A sum of squares for a Heisenberg magnet on an open chain of four sites

Site i has spin sᵢ and spin vector Sᵢ (ħ = 1). Enclose the lowest eigenvalue E₀ of
  (a) H = 2S₁·S₂ + 3S₂·S₃ + 2S₃·S₄, with all spins 1/2
  (b) H = S₁·S₂ + 2S₂·S₃ + 4S₃·S₄, with all spins 1/2

Bounds are rounded outwards (lower ones down, upper ones up). Percentages come from the rounded numbers as printed.

(a) The aim is to write the energy as a constant plus squares A†A, whose means cannot be negative. Write [i j] for 4Sᵢ·Sⱼ. For spins ½, [i j]² = 3 − 2[i j] and [i j][j k] + [j k][i j] = 2[i k]. H is unchanged by the site permutation (1 4)(2 3). Average the ground state over the group that this generates, and write ≃ between operators that then have equal means. Let K = 4H ≃ 4[1 2] + 3[2 3], and take
  A₁ = 5 + 2[1 2] + 6[1 3] + 3[2 3]
    A₁² = 172 + 48[1 2] + 36[2 3]
Let W = A₁², and compare it with the energy term by term:
operator | coefficient in W | in 12K
[1 2] | 48 | 48
[2 3] | 36 | 36
1 | 172 | 0
So 12K ≃ W − 172. As ⟨W⟩ ≥ 0, 4E₀ ≥ −43/3 ≥ −14.3334.

For an upper bound, take 3a − 2b, where a = (1,2)(3,4), b = (1,4)(2,3) are products of singlets (↑↓ − ↓↑)/√2. Between two of them, Sᵢ·Sⱼ is −3/4 or 3/4 times the overlap if their bonds link i to j in an odd or even number of steps, and otherwise 0. So
  ⟨a|H|a⟩ = (3/4)(−2 − 2) = −3
  ⟨a|b⟩ = −1/2, ⟨a|H|b⟩ = (−3/8)(−2 − 3 − 2) = 21/8
  ⟨b|H|b⟩ = (3/4)(−3) = −9/4
and ⟨H⟩ = [9·(−3) − 12·(21/8) + 4·(−9/4)]/[9 − 12·(−1/2) + 4] = −135/38 ≤ −3.5526.

Hence −3.5834 ≤ E₀ ≤ −3.5526, a gap of 0.87% of the trial energy's depth below the spectrum's mean (at 0). Numerically (uncertified) E₀ ≈ −3.5528, so the lower bound has over 99% of the slack.

(b) Let K = 4H = [1 2] + 2[2 3] + 4[3 4], and take
  A₁ = 6 + [2 3] + 2[3 4]
    A₁² = 51 + 10[2 3] + 16[3 4] + 4[2 4]
  A₂ = 13 + 4[1 2] + [1 4] − 3[2 4]
    A₂² = 247 + 66[1 2] − 88[2 4]
Let W = 24A₁² + A₂²:
operator | in W | in 120K
[1 2] | 66 | 120
[2 3] | 24·10 = 240 | 240
[3 4] | 24·16 = 384 | 480
[2 4] | 24·4 − 88 = 8 | 0
1 | 24·51 + 247 = 1471 | 0
So 120K = W − 1471 + 54[1 2] + 96[3 4] − 8[2 4]. As ⟨W⟩ ≥ 0 and each bracket is −3 or 1, 4E₀ ≥ (−1471 − 162 − 288 − 8)/120 = −16.075.

For an upper bound, take 4a − b, where a = (1,2)(3,4), b = (1,4)(2,3). So
  ⟨a|H|a⟩ = (3/4)(−1 − 4) = −15/4
  ⟨a|b⟩ = −1/2, ⟨a|H|b⟩ = (−3/8)(−1 − 2 − 4) = 21/8
  ⟨b|H|b⟩ = (3/4)(−2) = −3/2
and ⟨H⟩ = [16·(−15/4) − 8·(21/8) − 3/2]/[16 − 8·(−1/2) + 1] = −55/14 ≤ −3.9285.

Hence −4.0188 ≤ E₀ ≤ −3.9285, a gap of 2.3% of the trial energy's depth below the spectrum's mean (at 0). Numerically E₀ ≈ −3.9294, so the lower bound has over 99% of the slack.